A donor off centre in a square quantum well in a magnetic field

An electron between hard walls at z = 0 and 0.75 has H = ½(p + A)² − 1/r, with r measured from z = 9/32 on the axis, and A = 2.5(−y, x), in effective atomic units. In the continuum, enclose E, the lowest level with L_z = −1, measured from (8/9)π² + 2.5.

Bounds are rounded outwards (lower ones down, upper ones up), with the costs Δ rounded down, and θ and the lowest K up. Percentages come from the printed bounds, and the one after “at most” is rounded up.

With ρ the distance in the plane, 1/r ≤ 1/ρ, and dropping the diamagnetic term gives the two-dimensional level n = 3/2, E ≥ −2/9 − 5, the last term being B(L_z − 1)/2.

Subband n is sin(nπz/0.75). The next six subbands, 2, 3, 4, 5, 6 and 7, cost 3, 8, 15, 24, 35 and 48 times (8/9)π² more than the lowest, or at least Δ = 26.3, 70.1, 131, 210, 307 and 421. Hydrogen's ground state and the diamagnetic inequality give ⟨1/r⟩ ≤ √(2⟨K⟩) for the whole kinetic energy K. The ratio of that bound to K's excess over the threshold falls as K grows. So in the higher subbands it is greatest at their lowest K, about 37.6, where it's √75.2/26.3 ≤ θ = 0.33. So 0.67Δ is left after the attraction. Let V(ρ) be the elements of 1/r from the lowest subband, with V₁ the diagonal one. Keeping that subband alone, the planar well of depth V₁ bounds E from above. Completing a square with each higher subband's remaining cost gives the deeper well W = V₁ + ΣV²/(0.67Δ), which bounds it from below. The table shows three of the V. Its W sums five, unrounded, and charges the rest of the variance to the sixth Δ.
ρ | 1/ρ | V₁ | V to 2 | V to 3 | V to 4 | variance of 1/r | W | 3.17/ρ − 4.66 + 3.125ρ²
0.03 | 33.3 | 11.6 | 5.0 | −3.0 | −4.7 | 75 | 13.6 | 101
0.05 | 20.0 | 9.39 | 3.4 | −2.2 | −2.8 | 28 | 10.3 | 58.7
0.08 | 12.5 | 7.43 | 2.2 | −1.5 | −1.5 | 9.6 | 7.78 | 35.0
0.1 | 10.0 | 6.55 | 1.7 | −1.1 | −1.0 | 5.3 | 6.76 | 27.1
0.2 | 5.00 | 4.12 | 0.60 | −0.44 | −0.19 | 0.59 | 4.15 | 11.3
0.3 | 3.33 | 2.99 | 0.27 | −0.20 | −0.046 | 0.12 | 3.00 | 6.19
0.5 | 2.00 | 1.91 | 0.079 | −0.063 | −0.0033 | 0.010 | 1.91 | 2.46
0.8 | 1.25 | 1.23 | 0.022 | −0.018 | 5.5e-4 | 8.4e-4 | 1.23 | 1.30
1 | 1.00 | 0.987 | 0.012 | −0.0098 | 5.1e-4 | 2.4e-4 | 0.987 | 1.64
2 | 0.500 | 0.498 | 0.0016 | −0.0013 | 1.1e-4 | 4.2e-6 | 0.498 | 9.43
The last column is proved to exceed W, so E ≥ −5 + 4.66 − 3.17²/(2·1.5²) ≥ −2.58. The mean squared separation along z is 0.5625·(19/192 − 0.5/π²) ≈ 0.0272, so far out V₁ ≈ 1/ρ − 0.0136/ρ³.

Fine staircases put V₁'s level between −1.39732 and −1.39673, so E ≤ −1.39673. All the V² add up to the variance of 1/r in the lowest subband, so W's sum can stop after a few terms, with the remainder charged to the next Δ:
terms | next Δ | lower | gap/binding | seconds
0 | 26.3 | −1.39898 | 0.16% | 0.4
1 | 70.1 | −1.39854 | 0.13% | 0.4
2 | 131 | −1.39850 | 0.13% | 0.4
3 | 210 | −1.39849 | 0.13% | 0.4
5 | 421 | −1.39849 | 0.13% | 0.4
So one subband misses at most 0.13% of the binding energy, which is taken at the upper bound. The staircases' own error is 34% of the last gap.

The one-subband state has ⟨ρ⟩ ≈ 0.783 and ⟨V₁⟩ ≈ 1.45, and ⟨V²⟩/Δ is 0.016/26.3 ≈ 6.1e-4 for 2, 0.0087/70.1 ≈ 1.2e-4 for 3, 0.0031/131 ≈ 2.4e-5 for 4, 1.3e-4/210 ≈ 6.2e-7 for 5 and 3.0e-4/307 ≈ 9.8e-7 for 6 (uncertified).

Moving the donor (at the centre only odd n couple):
its z | θ | lower | upper | gap/binding
0.375 | 0.19 | −1.416258 | −1.415319 | 0.066%
9/32 | 0.33 | −1.39849 | −1.39673 | 0.13%
0.1875 | 0.33 | −1.34892 | −1.34622 | 0.20%
0.09375 | 0.33 | −1.27863 | −1.27596 | 0.21%
0 | 0.33 | −1.20035 | −1.19816 | 0.18%
−0.1875 | 0.33 | −1.04851 | −1.04704 | 0.14%